Exactly solvable pieces for the spin-1 Heisenberg model on the hyperkagome lattice

Spins 1 sit on the infinite hyperkagome lattice (corner-sharing triangles in three dimensions). Its 3D cell has six sites (A1 to A6), and A4(0,1,0) is A4 shifted by (0,1,0) cells. Each cell's twelve bonds are equivalent, with J = 1: A1–A2, A1–A3, A1–A4, A1–A5, A2–A4(0,1,0), A2–A5, A2–A6(1,1,0), A3–A4, A3–A5(0,0,1), A3–A6, A4–A6(1,0,0), A5–A6(0,0,−1).
H = Σ J Sᵢ·Sⱼ counts each bond once, with ħ = 1. Bound the ground-state energy per site, e.

Decimal bounds are rounded outwards (lower ones down, upper ones up). Gaps and percentages come from the printed numbers.

Let c be the mean of ⟨S·S⟩ over the bonds. There are 2 bonds per site, so e = 2c. An operator inequality on a small piece, averaged over its symmetry copies, constrains c in any state. Minimizing e under such constraints gives a lower bound. A piece's sites are numbered as listed, and a sum of spins shares its letter with its quantum number.

Single bonds allow −2 ≤ c ≤ 1, so e ≥ −4, with the optimum c = −2.

Stars.
(a) On the four-arm star {A1, A2, A3, A4, A5}, K = S₂+S₃+S₄+S₅ and T = S₁+K give S₁·K = (1/2)T(T+1) − (1/2)K(K+1) − 1, with minimum −5 at (K, T) = (4, 3) (next −4 at (3, 2), then −3 at (2, 1)). Its four bonds give 4c ≥ −5, which the last optimum's −8 violates.
By (a), e = (1/2)(4c) ≥ −5/2, now at c = −5/4.

Simplices.
(b) On the triangle {A1, A2, A5}, T = S₁+S₂+S₃ gives S₁·S₂ + S₁·S₃ + S₂·S₃ = (1/2)T(T+1) − 3, with minimum −3 at T = 0 (next −2 at 1, then 0 at 2). Its three bonds give 3c ≥ −3, which the last optimum's −15/4 violates.
By (b), e = (2/3)(3c) ≥ −2, now at c = −1.

Pieces with weighted inner bonds.
(c) On the bow tie {A1, A2, A5, A3, A4}, K = S₂+S₃, L = S₄+S₅, M = K+L and T = S₁+M give 2S₁·M + S₄·S₅ + S₂·S₃ = T(T+1) − M(M+1) + (1/2)L(L+1) + (1/2)K(K+1) − 6, with minimum −8 at (K, L, M, T) = (1, 1, 2, 1), (1, 2, 3, 2) and (2, 2, 4, 3) (next −7 at (0, 1, 1, 0) and (0, 2, 2, 1)), up to swapping like groups of sites. Its six bonds, counted with their weights, give 10c ≥ −8, which the last optimum's −10 violates.
By (c), e = (1/5)(10c) ≥ −8/5, now at c = −4/5.

Trial states give upper bounds.
Point the spins in a plane, with A1 at 0°, A2 at 120°, A3 at 120°, A4 at 240°, A5 at 240°, A6 at 0° in every cell. Then c = cos 120°, so e ≤ −1.
Put A4 and A5 down and A1, A2, A3 and A6 up in every cell. Then 8 of 12 bonds are antiparallel, so c = −1/3 and e ≤ −2/3 < −0.6666.
On each antiparallel bond, with i up and j down, now apply exp(−2iθ SˣᵢSʸⱼ), and write s = sin θ, u = cos θ. These gates commute, and a partner of spin S shortens a site's mean spin by u^(2S). Summing 2S over a site's partners gives m = 4 (A1, A2, A3, A6) and 8 (A4, A5). With g = uᵐ⁻¹, a gated bond's ⟨S·S⟩ is multiplied by gᵢgⱼ + s(gᵢ + gⱼ), and any other's by u^(2S) for each partner that its ends don't share:
  c = (1/3)u⁴ − (2/3)u¹⁰ − (2/3)su³ − (2/3)su⁷
At s = 0.21, c ≈ −0.47789 and e ≤ −0.9557.
Or isolate the bonds {A1, A4}, {A2, A5} and {A3, A6}, repeated in every cell. Rotation-averaged ground states make all other bonds vanish. So e ≤ (−3 × 2)/6 = −1.

Each row keeps the pieces above it, except in the last column. Gaps run from the exact fractions above to the −1 of the coplanar state, relative to its magnitude.
pieces added | inequalities kept for these pieces (the strongest for each left side) | e ≥ | gap | e ≥ from these and single bonds
single bonds | 2 | −4.0000 | 300% | −4.0000
stars | 1 | −2.5000 | 150% | −2.5000
simplices | 1 | −2.0000 | 100% | −2.0000
pieces with weighted inner bonds | 2 | −1.6000 | 60% | −1.6000
Of the inequalities kept in all rows together, one isn't printed above, as no bound in the table needs it.

So −1.6000 ≤ e ≤ −1.0000.